Staging in an intercalation compound, with V₃, V₄, V₅, V₆, V₇ and μ

Each gallery of an infinite layered host is empty or full, n = 0 or 1, and full galleries must be at least 3 apart. The energy is the sum over i of w = V₃nᵢ₋₃nᵢ + V₄nᵢ₋₄nᵢ + V₅nᵢ₋₅nᵢ + V₆nᵢ₋₆nᵢ + V₇nᵢ₋₇nᵢ − μnᵢ. Bound the least energy per gallery, E₀, over all sequences, for (V₃, V₄, V₅, V₆, V₇, μ) = (4, 4, 1, 1, −2, 4), (5, −2, 6, 4, 3, 23) and (7, 2, −3, 6, 6, 26).

A sequence is a walk v → v′ on 19 states, the last seven symbols, and w(x) is the cost of appending x, with × if that is forbidden. For any function u, u(v′) − u(v) telescopes, so E₀ ≥ min [w + u(v′) − u(v)] over all steps. Any cycle's mean cost is an upper bound, and the best u reaches the minimum mean cycle.

For (4, 4, 1, 1, −2, 4), no step is cheaper than appending 1 to 1000000, so E₀ ≥ −2 − 4 = −6.

v | w(0) | w(1)
0000000 | 0 | −4
0000001 | 0 | ×
0000010 | 0 | ×
0000100 | 0 | 0
0001000 | 0 | 0
0001001 | 0 | ×
0010000 | 0 | −3
0010001 | 0 | ×
0010010 | 0 | ×
0100000 | 0 | −3
0100001 | 0 | ×
0100010 | 0 | ×
0100100 | 0 | 1
1000000 | 0 | −6
1000001 | 0 | ×
1000010 | 0 | ×
1000100 | 0 | −2
1001000 | 0 | −2
1001001 | 0 | ×

Write the state as abdegmq. A linear program finds the best polynomial u of each degree.
Karp's algorithm finds the cycle (0000001), which gives E₀ ≤ −6/7. Gaps are relative to the full range of the energy per gallery, from the minimum to the maximum mean cycle, 25/21.
Degree 1, 7 coefficients: u = (3m + 5q − 4a − 4b − 4d − 3e)/2 gives E₀ ≥ −3/2, a gap of 54%.
Degree 2, 17 coefficients: u = (6e + 12g + 18m + 24q + 12ae + 12ag + 6am + 6bg + 6bm − 12a − 6b − 10eq)/7 gives E₀ ≥ −6/7. Then no excess Δ = w + u(v′) − u(v) + 6/7 is negative:

v | u | Δ(0) | Δ(1)
0000000 | 0 | 6/7 | 2/7
0000001 | 24/7 | 0 | ×
0000010 | 18/7 | 0 | ×
0000100 | 12/7 | 0 | 2
0001000 | 6/7 | 0 | 24/7
0001001 | 20/7 | 4/7 | ×
0010000 | 0 | 0 | 3/7
0010001 | 24/7 | 0 | ×
0010010 | 18/7 | 0 | ×
0100000 | −6/7 | 0 | 3/7
0100001 | 18/7 | 0 | ×
0100010 | 18/7 | 0 | ×
0100100 | 12/7 | 0 | 3
1000000 | −12/7 | 18/7 | 0
1000001 | 12/7 | 12/7 | ×
1000010 | 12/7 | 6/7 | ×
1000100 | 12/7 | 0 | 0
1001000 | 6/7 | 0 | 10/7
1001001 | 20/7 | 4/7 | ×

Δ vanishes along 0000001 → 0000010 → 0000100 → 0001000 → 0010000 → 0100000 → 1000000 → 0000001, which repeats (0000001), which is stage 7, so E₀ = (V₇ − μ)/7 = −6/7. No other cycle ties. A cheapest fault, …(0000001) 000010000001 (0000001)…, pays 3/7 on 0010000 → 0100001 and 6/7 on 1000010 → 0000100, or 9/7 in all. Now vary μ alone. As E₀ is concave, certificates at the crossings and limits (not shown) prove the whole table.

a ground state | E₀ | range
(0) | 0 | μ ≤ −2
(0000001) | (−2 − μ)/7 | −2 ≤ μ ≤ 6
(0001001) | (4 − 2μ)/7 | 6 ≤ μ ≤ 23
(001) | (5 − μ)/3 | μ ≥ 23

For (5, −2, 6, 4, 3, 23), no step is cheaper than appending 1 to 0001000, so E₀ ≥ −2 − 23 = −25.

v | w(0) | w(1)
0000000 | 0 | −23
0000001 | 0 | ×
0000010 | 0 | ×
0000100 | 0 | −18
0001000 | 0 | −25
0001001 | 0 | ×
0010000 | 0 | −17
0010001 | 0 | ×
0010010 | 0 | ×
0100000 | 0 | −19
0100001 | 0 | ×
0100010 | 0 | ×
0100100 | 0 | −14
1000000 | 0 | −20
1000001 | 0 | ×
1000010 | 0 | ×
1000100 | 0 | −15
1001000 | 0 | −22
1001001 | 0 | ×

Degree 1, 7 coefficients: u = (25g + 50m + 75q)/4 gives E₀ ≥ −25/4. Then no excess Δ = w + u(v′) − u(v) + 25/4 is negative:

v | u | Δ(0) | Δ(1)
0000000 | 0 | 25/4 | 2
0000001 | 75/4 | 0 | ×
0000010 | 25/2 | 0 | ×
0000100 | 25/4 | 0 | 3/4
0001000 | 0 | 25/4 | 0
0001001 | 75/4 | 0 | ×
0010000 | 0 | 25/4 | 8
0010001 | 75/4 | 0 | ×
0010010 | 25/2 | 0 | ×
0100000 | 0 | 25/4 | 6
0100001 | 75/4 | 0 | ×
0100010 | 25/2 | 0 | ×
0100100 | 25/4 | 0 | 19/4
1000000 | 0 | 25/4 | 5
1000001 | 75/4 | 0 | ×
1000010 | 25/2 | 0 | ×
1000100 | 25/4 | 0 | 15/4
1001000 | 0 | 25/4 | 3
1001001 | 75/4 | 0 | ×

Δ vanishes along 0010001 → 0100010 → 1000100 → 0001000 → 0010001, which repeats (0001), which is stage 4, so E₀ = (V₄ − μ)/4 = −25/4. No other cycle ties. A cheapest fault, …(0001) 0010001 (0001)…, pays 15/4 on 1000100 → 0001001 and 3 on 1001000 → 0010001, or 27/4 in all. Now vary μ alone.

a ground state | E₀ | range
(0) | 0 | μ ≤ −2
(0001) | (−2 − μ)/4 | −2 ≤ μ ≤ 42
(001) | (9 − μ)/3 | μ ≥ 42

For (7, 2, −3, 6, 6, 26), no step is cheaper than appending 1 to 0010000, so E₀ ≥ −3 − 26 = −29.

v | w(0) | w(1)
0000000 | 0 | −26
0000001 | 0 | ×
0000010 | 0 | ×
0000100 | 0 | −19
0001000 | 0 | −24
0001001 | 0 | ×
0010000 | 0 | −29
0010001 | 0 | ×
0010010 | 0 | ×
0100000 | 0 | −20
0100001 | 0 | ×
0100010 | 0 | ×
0100100 | 0 | −13
1000000 | 0 | −20
1000001 | 0 | ×
1000010 | 0 | ×
1000100 | 0 | −13
1001000 | 0 | −18
1001001 | 0 | ×

Karp's algorithm finds the cycle (0001), which gives E₀ ≤ −6. Gaps are relative to the full range, 6.
Degree 1, 7 coefficients: u = (29g + 58m + 87q)/4 gives E₀ ≥ −29/4, a gap of 21%.
Degree 2, 17 coefficients: u = (a + 2b + 3d + 14e + 25g + 36m + 47q − 11aq − 10eq)/2 gives E₀ ≥ −6. Then no excess Δ = w + u(v′) − u(v) + 6 is negative:

v | u | Δ(0) | Δ(1)
0000000 | 0 | 6 | 7/2
0000001 | 47/2 | 1/2 | ×
0000010 | 18 | 1/2 | ×
0000100 | 25/2 | 1/2 | 0
0001000 | 7 | 1/2 | 0
0001001 | 51/2 | 0 | ×
0010000 | 3/2 | 11/2 | 0
0010001 | 25 | 0 | ×
0010010 | 39/2 | 0 | ×
0100000 | 1 | 11/2 | 7/2
0100001 | 49/2 | 0 | ×
0100010 | 19 | 0 | ×
0100100 | 27/2 | 0 | 0
1000000 | 1/2 | 11/2 | 9
1000001 | 37/2 | 11/2 | ×
1000010 | 37/2 | 0 | ×
1000100 | 13 | 0 | 11/2
1001000 | 15/2 | 0 | 11/2
1001001 | 41/2 | 5 | ×

Δ vanishes along 0010001 → 0100010 → 1000100 → 0001000 → 0010001, which repeats (0001), which is stage 4, so E₀ = (V₄ − μ)/4 = −6. The only other such cycle, (00001001), shares no state with it, so there is no residual entropy. Now vary μ alone.

a ground state | E₀ | range
(0) | 0 | μ ≤ −3
(00001) | (−3 − μ)/5 | −3 ≤ μ ≤ 22
(0001) | (2 − μ)/4 | 22 ≤ μ ≤ 46
(001) | (13 − μ)/3 | μ ≥ 46